Bounding H² instead of H: five Pauli strings on four qubits

Each site has a spin ½ with Pauli matrices X, Y, Z, and a string is a product of these. Enclose the lowest eigenvalue E₀ of
  (a) H = −2Z₂ + 2Z₄ − Z₁X₄ + 2Z₂Z₃ − 2X₂X₃Y₄
  (b) H = Z₂ + Z₄ − 2Z₁X₄ − Z₂Z₃ + 2X₂X₃Y₄
  (c) H = −Z₂ − Z₄ − Z₁X₄ + Z₂Z₃ − 2X₂X₃Y₄

Bounds are rounded outwards (lower ones down, upper ones up). Percentages come from the rounded numbers as printed.

(a) A sum Σ aP of mutually anticommuting strings squares to Σ a², so it is at least −√(Σ a²). Splitting the terms into such groups,
  −Z₁X₄ + 2Z₄ − 2X₂X₃Y₄ ≥ −√(1 + 4 + 4) = −3
  −2Z₂ + 2Z₂Z₃ ≥ −4 (term by term)
and E₀ ≥ −7.

In H², only commuting pairs leave cross terms:
  2(−2Z₂)(2Z₄) = −8Z₂Z₄
  2(−2Z₂)(−Z₁X₄) = 4Z₁Z₂X₄
  2(−2Z₂)(2Z₂Z₃) = −8Z₃
  2(2Z₄)(2Z₂Z₃) = 8Z₂Z₃Z₄
  2(−Z₁X₄)(2Z₂Z₃) = −4Z₁Z₂Z₃X₄
  2(2Z₂Z₃)(−2X₂X₃Y₄) = 8Y₂Y₃Y₄
So H² = 17 − 8Z₂Z₄ + 4Z₁Z₂X₄ − 8Z₃ + 8Z₂Z₃Z₄ − 4Z₁Z₂Z₃X₄ + 8Y₂Y₃Y₄.

Grouping again,
  4Z₁Z₂X₄ − 8Z₂Z₄ ≤ √(16 + 64) = 4√5
  −4Z₁Z₂Z₃X₄ + 8Z₂Z₃Z₄ + 8Y₂Y₃Y₄ ≤ √(16 + 64 + 64) = 12
  −8Z₃ ≤ 8
Thus H² ≤ 37 + 4√5 and E₀ ≥ −6.7783.

For an upper bound, take these blocks side by side (unnormalized, with Z = 1 on ↑):
  |↑⟩ on site 1, with ⟨Z₁⟩ = 1
  |↑↓↑⟩ + 4|↑↓↓⟩ − i|↓↑↑⟩ on sites 2, 3 and 4, with ⟨Z₂⟩ = 8/9, ⟨X₄⟩ = ⟨X₂X₃Y₄⟩ = 4/9, ⟨Z₄⟩ = −7/9, ⟨Z₂Z₃⟩ = −1
A term's mean is the product of its parts' means in the blocks. This gives ⟨H⟩ = −2·(8/9) + 2·(−7/9) − 4/9 + 2·(−1) − 2·(4/9) = −20/3 ≤ −6.6666.

Hence −6.7783 ≤ E₀ ≤ −6.6666, a gap of 1.7% of the trial energy's depth below the spectrum's mean (at 0). Numerically (uncertified) E₀ ≈ −6.6845, so the lower bound has 84% of the slack.

(b) Grouping the terms,
  −2Z₁X₄ + Z₄ + 2X₂X₃Y₄ ≥ −√(4 + 1 + 4) = −3
  Z₂ − Z₂Z₃ ≥ −2 (term by term)
and E₀ ≥ −5.

The cross terms are
  2(Z₂)(Z₄) = 2Z₂Z₄
  2(Z₂)(−2Z₁X₄) = −4Z₁Z₂X₄
  2(Z₂)(−Z₂Z₃) = −2Z₃
  2(Z₄)(−Z₂Z₃) = −2Z₂Z₃Z₄
  2(−2Z₁X₄)(−Z₂Z₃) = 4Z₁Z₂Z₃X₄
  2(−Z₂Z₃)(2X₂X₃Y₄) = 4Y₂Y₃Y₄
So H² = 11 + 2Z₂Z₄ − 4Z₁Z₂X₄ − 2Z₃ − 2Z₂Z₃Z₄ + 4Z₁Z₂Z₃X₄ + 4Y₂Y₃Y₄.

Grouping again,
  −4Z₁Z₂X₄ + 2Z₂Z₄ ≤ √(16 + 4) = 2√5
  4Z₁Z₂Z₃X₄ − 2Z₂Z₃Z₄ + 4Y₂Y₃Y₄ ≤ √(16 + 4 + 16) = 6
  −2Z₃ ≤ 2
Thus H² ≤ 19 + 2√5 and E₀ ≥ −4.8449.

For an upper bound, take these blocks side by side:
  |↑⟩ on site 1, with ⟨Z₁⟩ = 1
  2i|↑↑↑⟩ − i|↑↑↓⟩ + 4|↓↓↑⟩ + 7|↓↓↓⟩ on sites 2, 3 and 4, with ⟨Z₂⟩ = −6/7, ⟨X₄⟩ = 26/35, ⟨Z₄⟩ = −3/7, ⟨Z₂Z₃⟩ = 1, ⟨X₂X₃Y₄⟩ = −18/35
This gives ⟨H⟩ = −6/7 − 3/7 − 2·(26/35) − 1 + 2·(−18/35) = −24/5 = −4.8.

Hence −4.8449 ≤ E₀ ≤ −4.8, a gap of 0.94% of the trial energy's depth below the spectrum's mean (at 0). Numerically E₀ ≈ −4.8042, so the lower bound has 91% of the slack.

(c) Grouping the terms,
  −Z₁X₄ − Z₄ − 2X₂X₃Y₄ ≥ −√(1 + 1 + 4) = −√6
  −Z₂ + Z₂Z₃ ≥ −2 (term by term)
and E₀ ≥ −2 − √6 ≥ −4.4495.

The cross terms are
  2(−Z₂)(−Z₄) = 2Z₂Z₄
  2(−Z₂)(−Z₁X₄) = 2Z₁Z₂X₄
  2(−Z₂)(Z₂Z₃) = −2Z₃
  2(−Z₄)(Z₂Z₃) = −2Z₂Z₃Z₄
  2(−Z₁X₄)(Z₂Z₃) = −2Z₁Z₂Z₃X₄
  2(Z₂Z₃)(−2X₂X₃Y₄) = 4Y₂Y₃Y₄
So H² = 8 + 2Z₂Z₄ + 2Z₁Z₂X₄ − 2Z₃ − 2Z₂Z₃Z₄ − 2Z₁Z₂Z₃X₄ + 4Y₂Y₃Y₄.

Grouping again,
  2Z₁Z₂X₄ + 2Z₂Z₄ ≤ √(4 + 4) = 2√2
  −2Z₁Z₂Z₃X₄ − 2Z₂Z₃Z₄ + 4Y₂Y₃Y₄ ≤ √(4 + 4 + 16) = 2√6
  −2Z₃ ≤ 2
Thus H² ≤ 10 + 2√2 + 2√6 and E₀ ≥ −4.2104.

For an upper bound, start from the uniform mixture with Z₂ = Z₄ = 1, Z₃ = −1. With c = cos θ and s = sin θ, U = exp(iθG/2) has U†PU = cP + i·sPG if P anticommutes with G. Apply U in turn for
  G = Y₂X₃Y₄, c₁ = 21/29, s₁ = −20/29
  G = Z₁Y₄, c₂ = 21/29, s₂ = −20/29
Only products of the fixed strings have nonzero means in the starting state, so ⟨Z₂⟩ = c₁ = 21/29, ⟨Z₄⟩ = c₁c₂ = 441/841, ⟨Z₁X₄⟩ = −c₁s₂ = 420/841, ⟨Z₂Z₃⟩ = −1, ⟨X₂X₃Y₄⟩ = −s₁ = 20/29. This gives ⟨H⟩ = −21/29 − 441/841 − 420/841 − 1 − 2·(20/29) = −3471/841 ≤ −4.1272.

Hence −4.2104 ≤ E₀ ≤ −4.1272, a gap of 2.0% of the trial energy's depth below the spectrum's mean (at 0). Numerically E₀ ≈ −4.1350, so the lower bound has 91% of the slack.